Two strictly correlated electrons in a dome-shaped cloud with a dome-shaped core

In continuous three-dimensional space, two electrons have a density ρ that is the sum of a part ∝ (1 − r²/4)^(3/2) for r < 2, holding 0.25, and a part ∝ (1 − r²/36) for r < 6, holding 1.75. Pairs at distance d repel with w = exp(−d/5)/d. V is the least mean repulsion of any plan, a joint distribution of the two positions with density ρ.

Bounds on the repulsion are rounded outwards (lower ones down, upper ones up). Gaps come from the printed numbers.

The distance is at most r₁ + r₂, with equality on opposite sides of the centre. Its mean is therefore at most ∫rρ ≈ 0.25·1.164 + 1.75·3.75 ≈ 6.854, and as w is falling and convex, V ≥ w(∫rρ) ≥ 0.0370. Convexity also makes it best to match small radii with large ones, since swapping partners brings two distances closer together whenever one pair has both larger radii. With N(r) the mean number within r, the optimal plan has N(r₁) = t and N(r₂) = 2 − t, for t uniform in (0, 1). The two radii meet at r = 3.62.

To bound its energy, cut t into K equal slices. Since w is convex, a pair's mean repulsion in a slice is at least w at its mean distance (Jensen), and at most the chord of w there, drawn across all distances that the positions' ranges allow (w at the least, if they are unbounded). For K = 5, with the chords from unrounded radii:
t | inner radius | outer radius | mean distance | repulsion ≥ | ≤
0 to 0.2 | 0 to 1.32 | 5.17 to 6.00 | 0.9408 + 5.461 | 0.04341 | 0.04748
0.2 to 0.4 | 1.32 to 1.99 | 4.74 to 5.17 | 1.6273 + 4.9462 | 0.04085 | 0.04177
0.4 to 0.6 | 1.99 to 2.70 | 4.37 to 4.74 | 2.3755 + 4.5517 | 0.03612 | 0.03687
0.6 to 0.8 | 2.70 to 3.20 | 4.00 to 4.37 | 2.959 + 4.183 | 0.03356 | 0.03400
0.8 to 1 | 3.20 to 3.62 | 3.62 to 4.00 | 3.413 + 3.811 | 0.03264 | 0.03300

Averaging over the slices, with the last upper bound standing for V in gap/V:
K | V ≥ | V ≤ | gap/V | time
1 | 0.0370 | 0.0700 | 88% | <0.01 s
2 | 0.0372 | 0.0451 | 21% | <0.01 s
5 | 0.037316 | 0.038624 | 3.5% | <0.01 s
20 | 0.037329 | 0.037433 | 0.28% | 0.02 s
100 | 0.0373310 | 0.0373367 | 0.015% | 0.1 s
500 | 0.03733110 | 0.03733146 | 0.00096% | 0.4 s

The dual certificate is the Kantorovich potential u, with u′(r) = w′(r + f), where f is the partner's radius, and u(∞) = 0. Then u(r₁) + u(r₂) − w(d) is greatest on the plan, where it equals 0.1327, so V = ∫ρu − 0.1327. Uncertified values:
r | N(r) | f | w(r + f) | u(r) | u(f)
0.43 | 0.010 | 5.833 | 0.0456 | 0.1253 | 0.0530
0.76 | 0.049 | 5.61 | 0.0439 | 0.1200 | 0.0566
1.2 | 0.162 | 5.26 | 0.0425 | 0.1132 | 0.0620
1.6 | 0.295 | 4.95 | 0.0412 | 0.1073 | 0.0666
2.2 | 0.448 | 4.65 | 0.0371 | 0.0991 | 0.0707
2.7 | 0.600 | 4.37 | 0.0344 | 0.0929 | 0.0742
3.1 | 0.757 | 4.08 | 0.0331 | 0.0883 | 0.0775
3.4 | 0.893 | 3.83 | 0.0326 | 0.0850 | 0.0803
3.7 | 1.042 | 3.534 | 0.0325 | 0.0817 | 0.0835
4.2 | 1.309 | 2.94 | 0.0336 | 0.0761 | 0.0902
4.7 | 1.579 | 2.09 | 0.0379 | 0.0701 | 0.1005
5.3 | 1.854 | 1.15 | 0.0427 | 0.0614 | 0.1140